Density-matrix bounds for SiP⁻ as its bond stretches, (10e, 8o)

The bond length is set to r = 1.7, 2, 2.4, 2.9, 3.4, 4 and 5 Å. At each point H is the Coulomb Hamiltonian of 10 electrons in the 8 natural orbitals of a ¹A₁ CASSCF/def2-SVP solution, with 10 inner orbitals (6 a₁, 2 b₁, 2 b₂) kept full. This finite model is defined by its integrals in double precision, and its lower bounds say nothing about the continuum.

Orbitals at 2 Å (C2v labels; main atomic weights):
1 (a₁): mainly s (σ); P 3s 72%, Si 3s 21%
2 (a₁): nonbonding σ; Si 3s 62%, Si 3p 17%
3 (a₁): σ; P 3p 58%, Si 3p 39%
4 (b₁), 5 (b₂): π; P 3p 60%, Si 3p 39%
6 (b₁), 7 (b₂): π*; Si 3p 60%, P 3p 39%
8 (a₁): σ*; Si 3p 39%, P 3p 30%

E(r) is H's lowest singlet eigenvalue, in millihartree (mEh) from −629.448 hartree. The correlation energy will mean its depth below the restricted Hartree–Fock solution of H that is reached from Φ, the closed-shell determinant of these orbitals with most weight in that state. How do the lower bounds hold up along this path, and do MP2 or coupled cluster fall below them?

Energy bounds are rounded outwards (lower ones down, upper ones up), and MP2, CCSD and CCSD(T) energies towards E. The bounds' gaps, and the percentages that follow, come from the printed numbers.

⟨H⟩ is linear in the one- and two-electron density matrices (the moments), so its minimum under conditions that every state obeys is a lower bound, here certified in interval arithmetic. The minimizing moments are called the optimum. With annihilators a, occupations n = a†a and their total N, ⟨B†B⟩ ≥ 0 for any linear combination B of monomials aa (D), a†a† (Q) or a†a (G). For aaa (T1) or a†aa (T2), the three-electron terms cancel in ⟨B†B + BB†⟩ ≥ 0. The moments are spin-invariant, and obey the sum rules ⟨X(N − 10)⟩ = ⟨XS_z⟩ = 0 for X = 1 or a†a.

Full CI gives the trial state Ψ (¹A₁), which is numerically exact, so the gaps below are the lower bounds' own slack.
r | natural occupations | weight of Φ | correlation energy | E ≤
1.7 Å | 2.00 1.99 1.98 1.96 1.96 0.05 0.05 0.02 | 0.94 | 60.2 | 5.955
2 Å | 1.99 1.98 1.97 1.92 1.92 0.09 0.09 0.03 | 0.90 | 80.5 | −80.714
2.4 Å | 1.99 1.98 1.95 1.84 1.84 0.17 0.17 0.06 | 0.81 | 116 | −49.296
2.9 Å | 2.00 1.99 1.88 1.60 1.60 0.41 0.41 0.13 | 0.59 | 156 | 14.99
3.4 Å | 2.00 1.99 1.75 1.29 1.29 0.71 0.71 0.26 | 0.32 | 170 | 51.17
4 Å | 2.00 2.00 1.52 1.12 1.12 0.88 0.88 0.48 | 0.17 | 188 | 70.38
5 Å | 2.00 2.00 1.19 1.02 1.02 0.98 0.98 0.81 | 0.09 | 218 | 80.55

Lower bounds, with each gap as a share of the correlation energy:
r | DQ | DQG | DQG+T1 | DQG+T1+T2
1.7 Å | −233 (397%) | −0.69 (11%) | 1.98 (6.6%) | 5.647 (0.51%)
2 Å | −442 (449%) | −89.03 (10%) | −86.49 (7.2%) | −81.414 (0.87%)
2.4 Å | −621 (493%) | −61.09 (10%) | −58.34 (7.8%) | −51.007 (1.5%)
2.9 Å | −797 (521%) | 0.40 (9.4%) | 3.16 (7.6%) | 11.32 (2.4%)
3.4 Å | −924 (574%) | 35.73 (9.1%) | 38.93 (7.2%) | 46.27 (2.9%)
4 Å | −1046 (594%) | 55.97 (7.7%) | 58.39 (6.4%) | 63.40 (3.7%)
5 Å | −1198 (586%) | 66.88 (6.3%) | 67.45 (6.0%) | 68.87 (5.4%)
mean seconds | 0.06 | 0.1 | 0.2 | 1.6

Next is the DQG optimum, uncertified. An eigenvalue is the least value of a condition's mean square over B with coefficients of norm 1 (– if above −10⁻⁵).
r | DQG gap | largest difference from Ψ's occupations | T1 eigenvalue | T2 eigenvalue | gap closed by T1
1.7 Å | 6.645 | 0.011 | −0.0058 | −0.0087 | 40%
2 Å | 8.316 | 0.019 | −0.0084 | −0.014 | 31%
2.4 Å | 11.794 | 0.026 | −0.011 | −0.019 | 23%
2.9 Å | 14.59 | 0.034 | −0.019 | −0.042 | 19%
3.4 Å | 15.44 | 0.046 | −0.030 | −0.059 | 21%
4 Å | 14.41 | 0.083 | −0.040 | −0.082 | 17%
5 Å | 13.67 | 0.079 | −0.073 | −0.13 | 4.2%

At 2 Å, Ψ has the leading weights |22222000⟩ 0.902, |22211110⟩ 0.022, |22202200⟩ 0.020 (digits are occupations of that point's natural orbitals, in order). The DQG optimum violates T2, for example on orbitals 2 [nonbonding σ], 4 [π] and 7 [π*]. Take B₁ = a†₄↓a₇↓a₂↑ and B₂ = a†₄↑a₇↑a₂↑ (braces are anticommutators).
rounded mean of | Ψ | DQG
{B₁†, B₁} = n₂↑(1−n₄↓)n₇↓ + (1−n₂↑)n₄↓(1−n₇↓) = n₄↓ − n₂↑n₄↓ + n₂↑n₇↓ − n₄↓n₇↓ | 0.0107 | 0.0044
{B₂†, B₂} = n₂↑(1−n₄↑)n₇↑ + (1−n₂↑)n₄↑(1−n₇↑) | 0.0107 | 0.0043
{B₁†, B₂} = −[n₂↑ + (1−n₂↑)]a†₄↑a†₇↓a₇↑a₄↓ = −a†₄↑a†₇↓a₇↑a₄↓ | −0.0038 | −0.0073
In the last column the cross term's size exceeds the Cauchy–Schwarz limit √(0.0044×0.0043) = 0.0043. For B = B₁ + B₂, ⟨B†B + BB†⟩ = 0.0044 + 0.0043 − 2×0.0073 = −0.0059, against 0.0138 in Ψ. Alone, this 2×2 block gives E ≥ −88.98, closing 0.6% of the gap.

That optimum also violates T1, for example on orbitals 2 [nonbonding σ], 4 [π] and 6 [π*]. Take B₁ = a₄↑a₂↓a₂↑ and B₂ = a₆↓a₆↑a₄↑.
rounded mean of | Ψ | DQG
{B₁†, B₁} = n₂↑n₂↓n₄↑ + (1−n₂↑)(1−n₂↓)(1−n₄↑) = 1 − n₂↑ − n₂↓ − n₄↑ + n₂↑n₂↓ + n₂↑n₄↑ + n₂↓n₄↑ | 0.9525 | 0.9528
{B₂†, B₂} = n₄↑n₆↑n₆↓ + (1−n₄↑)(1−n₆↑)(1−n₆↓) | 0.0052 | 0.0033
{B₁†, B₂} = [n₄↑ + (1−n₄↑)]a†₂↑a†₂↓a₆↓a₆↑ = a†₂↑a†₂↓a₆↓a₆↑ | −0.0566 | −0.0693
In the last column the cross term's size exceeds the Cauchy–Schwarz limit √(0.9528×0.0033) = 0.0561. For B = B₁ + 11B₂, ⟨B†B + BB†⟩ = 0.9528 + 121×0.0033 − 22×0.0693 = −0.1725, against 0.3365 in Ψ. Alone, this 2×2 block gains next to nothing.

At 3.4 Å, where the DQG gap is largest in mEh, Ψ has the leading weights |22222000⟩ 0.321, |22211110⟩ 0.160, |22202200⟩ 0.133. The DQG optimum violates T2, for example on orbitals 3 [σ], 4, 5 [π] and 7 [π*]. Take B₁ = a†₇↓a₇↑a₄↑, B₂ = a†₅↓a₅↑a₄↑ and B₃ = a†₃↓a₄↑a₃↑.
rounded mean of | Ψ | DQG
{B₁†, B₁} = n₄↑n₇↑(1−n₇↓) + (1−n₄↑)(1−n₇↑)n₇↓ = n₇↓ + n₄↑n₇↑ − n₄↑n₇↓ − n₇↑n₇↓ | 0.066 | 0.056
{B₂†, B₂} = n₄↑n₅↑(1−n₅↓) + (1−n₄↑)(1−n₅↑)n₅↓ | 0.051 | 0.054
{B₃†, B₃} = n₃↑(1−n₃↓)n₄↑ + (1−n₃↑)n₃↓(1−n₄↑) | 0.033 | 0.014
{B₁†, B₂} = [n₄↑ + (1−n₄↑)]a†₅↓a†₇↑a₇↓a₅↑ = a†₅↓a†₇↑a₇↓a₅↑ | 0.035 | 0.039
{B₁†, B₃} = −[n₄↑ + (1−n₄↑)]a†₃↓a†₇↑a₇↓a₃↑ = −a†₃↓a†₇↑a₇↓a₃↑ | 0.009 | −0.020
{B₂†, B₃} = −[n₄↑ + (1−n₄↑)]a†₃↓a†₅↑a₅↓a₃↑ = −a†₃↓a†₅↑a₅↓a₃↑ | 0.027 | 0.035
For B = B₁ − B₂ + B₃, the last column gives ⟨B†B + BB†⟩ = 0.056 + 0.054 + 0.014 − 2×0.039 − 2×0.020 − 2×0.035 = −0.064, against 0.044 in Ψ. Alone, this 3×3 block gives E ≥ 36.18, closing 2.9% of the gap.

That optimum also violates T1, for example on orbitals 3 [σ], 4 [π], 6 [π*] and 8 [σ*]. Take B₁ = a₈↓a₈↑a₄↑ and B₂ = a₈↑a₆↓a₃↑.
rounded mean of | Ψ | DQG
{B₁†, B₁} = n₄↑n₈↑n₈↓ + (1−n₄↑)(1−n₈↑)(1−n₈↓) = 1 − n₄↑ − n₈↑ − n₈↓ + n₄↑n₈↑ + n₄↑n₈↓ + n₈↑n₈↓ | 0.318 | 0.327
{B₂†, B₂} = n₃↑n₆↓n₈↑ + (1−n₃↑)(1−n₆↓)(1−n₈↑) | 0.054 | 0.019
{B₁†, B₂} = −[n₈↑ + (1−n₈↑)]a†₄↑a†₈↓a₆↓a₃↑ = −a†₄↑a†₈↓a₆↓a₃↑ | −0.113 | −0.101
In the last column the cross term's size exceeds the Cauchy–Schwarz limit √(0.327×0.019) = 0.079. For B = B₁ + 3B₂, ⟨B†B + BB†⟩ = 0.327 + 9×0.019 − 6×0.101 = −0.108, against 0.126 in Ψ. Alone, this 2×2 block gives E ≥ 35.80, closing 0.5% of the gap.

At 5 Å, Ψ has the leading weights |22211110⟩ 0.108, |22222000⟩ 0.088, |22112101⟩ 0.082. The DQG optimum violates T1, for example on orbitals 3 [σ], 4, 5 [π], 6, 7 [π*] and 8 [σ*]. Take B₁ = a₇↑a₆↑a₃↑, B₂ = a₈↑a₇↑a₄↑ and B₃ = a₅↑a₄↑a₃↑.
rounded mean of | Ψ | DQG
{B₁†, B₁} = n₃↑n₆↑n₇↑ + (1−n₃↑)(1−n₆↑)(1−n₇↑) = 1 − n₃↑ − n₆↑ − n₇↑ + n₃↑n₆↑ + n₃↑n₇↑ + n₆↑n₇↑ | 0.167 | 0.206
{B₂†, B₂} = n₄↑n₇↑n₈↑ + (1−n₄↑)(1−n₇↑)(1−n₈↑) | 0.169 | 0.179
{B₃†, B₃} = n₃↑n₄↑n₅↑ + (1−n₃↑)(1−n₄↑)(1−n₅↑) | 0.171 | 0.144
{B₁†, B₂} = −[n₇↑ + (1−n₇↑)]a†₃↑a†₆↑a₈↑a₄↑ = −a†₃↑a†₆↑a₈↑a₄↑ | 0.109 | 0.137
{B₁†, B₃} = [n₃↑ + (1−n₃↑)]a†₆↑a†₇↑a₅↑a₄↑ = a†₆↑a†₇↑a₅↑a₄↑ | 0.112 | 0.170
{B₂†, B₃} = −[n₄↑ + (1−n₄↑)]a†₇↑a†₈↑a₅↑a₃↑ = −a†₇↑a†₈↑a₅↑a₃↑ | 0.108 | −0.006
For B = B₁ − B₂ − B₃, the last column gives ⟨B†B + BB†⟩ = 0.206 + 0.179 + 0.144 − 2×0.137 − 2×0.170 − 2×0.006 = −0.097, against 0.281 in Ψ. Alone, this 3×3 block gains next to nothing.

MP2, CCSD (iterated from the CISD amplitudes) and CCSD(T) are floating-point values for the same H, on the restricted Hartree–Fock solution that Φ relaxes to. A value below a lower bound is marked with the first rung that shows it. A – means that the method was not run, the reference being too poor, or did not converge. Unmarked values lie above E.
r | HOMO–LUMO gap (hartree) | MP2 | CCSD | CCSD(T)
1.7 Å | 0.50 | 15.6 | 7.05 | 6.39
2 Å | 0.41 | −71.5 | −78.2 | −79.62
2.4 Å | 0.31 | −45.5 | −42.9 | −46.5
2.9 Å | 0.25 | 110.8 | 22.4 | −42.4 < DQG
3.4 Å | 0.25 | 188.4 | – | –
4 Å | 0.22 | 225.9 | – | –
5 Å | 0.15 | 260.9 | – | –
CCSD(T) is below this H's exact energy at 2.9 Å, by at least 11.32 − (−42.4) = 53.72 mEh (34% of the correlation energy).

One point's lower bound and another's upper bound enclose E(5 Å) − E(2 Å), which the trial energies put at 161.264.
conditions | at least | at most | width over that
DQG | 66.88 − (−80.714) = 147.594 | 80.55 − (−89.03) = 169.58 | 14%
DQG+T1 | 67.45 − (−80.714) = 148.164 | 80.55 − (−86.49) = 167.04 | 12%
DQG+T1+T2 | 68.87 − (−80.714) = 149.584 | 80.55 − (−81.414) = 161.964 | 7.7%
DQG proves that 2 Å is the lowest of these points in this orbital space, whereas DQ cannot rule out 1.7 Å, 2.4 Å, 2.9 Å, 3.4 Å, 4 Å or 5 Å.